Two-sided bounds for a Dirac particle in the Deutsch potential

In the continuum in three dimensions (ħ = c = 1, unit mass), the radial Dirac equations are G′ + κG/r = (1 + E − V)F and F′ − κF/r = (1 − E + V)G, with V = −0.9(1 − e^(−r))/r. Bound the lowest level above −1 for κ = −3 (3d5/2), κ = 2 (3d3/2) and κ = −4 (4f7/2). Errors are relative to the binding energy 1 − E.

Bounds are rounded outwards (lower ones down, upper ones up). Errors come from the printed numbers.

Eliminating F shows that Q = ∫[(G′ + κG/r)²/(1 + E − V) + (1 − E + V)G²] dr vanishes on an eigenfunction. Its denominator is positive for E > −1, as V ≤ 0. Completing the square with any guess y(r) for −F/G gives Q ≥ ∫(1 + y²)(L − E)G² dr, where L = V + (1 − y² + y′ − 2κy/r)/(1 + y²). So E ≥ inf L. Since Q falls as E rises, any G with Q < 0 at a trial energy under 1 puts a level below it (Talman's minimax). Averages are taken in G². From a simple start, and with coefficients from convex optimization, each step adds the term that does best and can be rounded and proved in interval arithmetic, with near ties going to the shorter formula. A few of the others, picked by rank, are compared with it, using unrounded and uncertified optima. The tables give L at a few radii, the lower bound's error, and the time to round and prove it. Errors are measured from the middle of a validated node count's interval.

Take κ = −3 (3d5/2). As V ≥ −0.9/r, E ≥ √(1 − (0.9/3)²) ≥ 0.95393 (0.71%).
1. With y = 0.1534, L = V + (0.97646844 + 0.9204/r)/1.02353156 ≥ 0.95394, tightest at r ≈ 9.4.
2. Adding r/√(1 + r²) removes 45% of the error. That gain would be 49% as large with r e^(−r) and 8.9% with 1/(5 + r). The constant drops out. With y = 0.15326r/√(1 + r²), y′ + 6y/r = 0.15326(7 + 6r²)/(1 + r²)^(3/2) and L ≥ 0.95408, tightest at r ≈ 7.2 and 46.
A node count gives 0.95425361 < E < 0.95425362.
step | L(4) | L(7) | L(11) | L(16) | L(20) | error | time
1 | 0.95795 | 0.95403 | 0.95395 | 0.95397 | 0.95398 | 0.69% | 20 ms
2 | 0.95620 | 0.95409 | 0.95412 | 0.95411 | 0.95410 | 0.38% | 90 ms
G = r³ e^(−0.31r) has ⟨V⟩ ≈ −0.092707758 and ⟨0.31²/(1.9542574 − V)⟩ ≈ 0.046965122, whose sum is below −0.0457426, so E ≤ 0.9542574 (0.0083%). G = r^2.98 e^(−0.307r) has ⟨V⟩ ≈ −0.092426013 and ⟨(0.02/r + 0.307)²/(1.9542565 − V)⟩ ≈ 0.046682433, whose sum is below −0.0457435, so E ≤ 0.9542565 (0.0063%). The Schrödinger equation gives about 0.955234, rest mass included, which these bounds exclude even without the node count.

Take κ = 2 (3d3/2).
1. With y = −1.75/r + 0.1, y′ − 4y/r = 8.75/r² − 0.4/r and L ≥ 0.9451, tightest at r ≈ 8.4.
2. Adding r/(1 + r) removes 99% of the error. That gain would be 99% as large with 1/(0.5 + r). With y = −1.44/r − 0.885 + 1.0388r/(1 + r), y′ − 4y/r = 7.2/r² + 3.54/r − 1.0388(3 + 4r)/(1 + r)² and L ≥ 0.952204, tightest at r ≈ 11.
3. Adding r/√(400 + r²) removes 93% of the error. That gain would be 91% as large with r e^(−0.2r). With y = −1.583/r − 0.6833 + 0.827366r/(1 + r) + 0.010424r/√(400 + r²), y′ − 4y/r = 7.915/r² + 2.7332/r − 0.827366(3 + 4r)/(1 + r)² − 0.041696(300 + r²)/(400 + r²)^(3/2) and L ≥ 0.9522779, tightest at r ≈ 4.4, 9.9 and 23.
A node count gives 0.95228307 < E < 0.95228308.
step | L(3) | L(6.4) | L(10) | L(15) | L(20) | error | time
1 | 1.0162 | 0.9479 | 0.9461 | 0.9517 | 0.9566 | 15% | 80 ms
2 | 0.952837 | 0.952292 | 0.952215 | 0.952256 | 0.952401 | 0.17% | 0.2 s
3 | 0.9523148 | 0.9522864 | 0.9522780 | 0.9522841 | 0.9522798 | 0.011% | 0.5 s
G = r³ e^(−0.33r) has ⟨V⟩ ≈ −0.09860893 and ⟨(5/r − 0.33)²/(1.952316 − V)⟩ ≈ 0.05092484, whose sum is below −0.047684, so E ≤ 0.952316 (0.069%). G = r^2.85 e^(−0.311r) has ⟨V⟩ ≈ −0.097794162 and ⟨(4.85/r − 0.311)²/(1.9522874 − V)⟩ ≈ 0.050081523, whose sum is below −0.0477126, so E ≤ 0.9522874 (0.0091%).

Take κ = −4 (4f7/2). As V ≥ −0.9/r, E ≥ √(1 − (0.9/4)²) ≥ 0.9743587 (0.022%).
1. With y = 0.11396, y′ + 8y/r = 0.91168/r and L ≥ 0.9743587, tightest at r ≈ 14.
2. Adding e^(−0.5r) removes 28% of the error. That gain would be 90% as large with r e^(−0.5r). With y = 0.11393 − 0.019e^(−0.5r), y′ + 8y/r = 0.91144/r + 0.0095(r − 16)e^(−0.5r)/r and L ≥ 0.9743603, tightest at r ≈ 6.7 and 17.
3. Adding r e^(−0.2r) removes 42% of the error. That gain would be 94% as large with e^(−0.1r). With y = 0.113947 − 0.014e^(−0.5r) − 0.000028r e^(−0.2r), y′ + 8y/r = 0.911576/r + 0.007(r − 16)e^(−0.5r)/r + 0.0000056(r − 45)e^(−0.2r) and L ≥ 0.974362, tightest at r ≈ 19.
A node count gives 0.974364358 < E < 0.974364359.
step | L(8) | L(13) | L(19) | L(26) | L(40) | error | time
1 | 0.9743960 | 0.9743588 | 0.9743588 | 0.9743589 | 0.9743590 | 0.022% | 20 ms
2 | 0.9743718 | 0.9743642 | 0.9743607 | 0.9743634 | 0.9743666 | 0.016% | 0.1 s
3 | 0.9743628 | 0.9743634 | 0.9743621 | 0.9743621 | 0.9743625 | 0.0092% | 0.2 s
G = r⁴ e^(−0.23r) has ⟨V⟩ ≈ −0.051744975 and ⟨0.23²/(1.9743666 − V)⟩ ≈ 0.026111511, whose sum is below −0.0256334, so E ≤ 0.9743666 (0.0087%). G = r^3.92 e^(−0.226r) has ⟨V⟩ ≈ −0.0518822403 and ⟨(0.08/r + 0.226)²/(1.9743645 − V)⟩ ≈ 0.0262466773, whose sum is below −0.0256355, so E ≤ 0.9743645 (0.00055%).

Without the node counts, the best bounds above put E(2) − E(−3) between −0.00198 and −0.00179, which fixes the sign of this spin–orbit splitting, and E(−4) − E(2) between 0.022074 and 0.022087.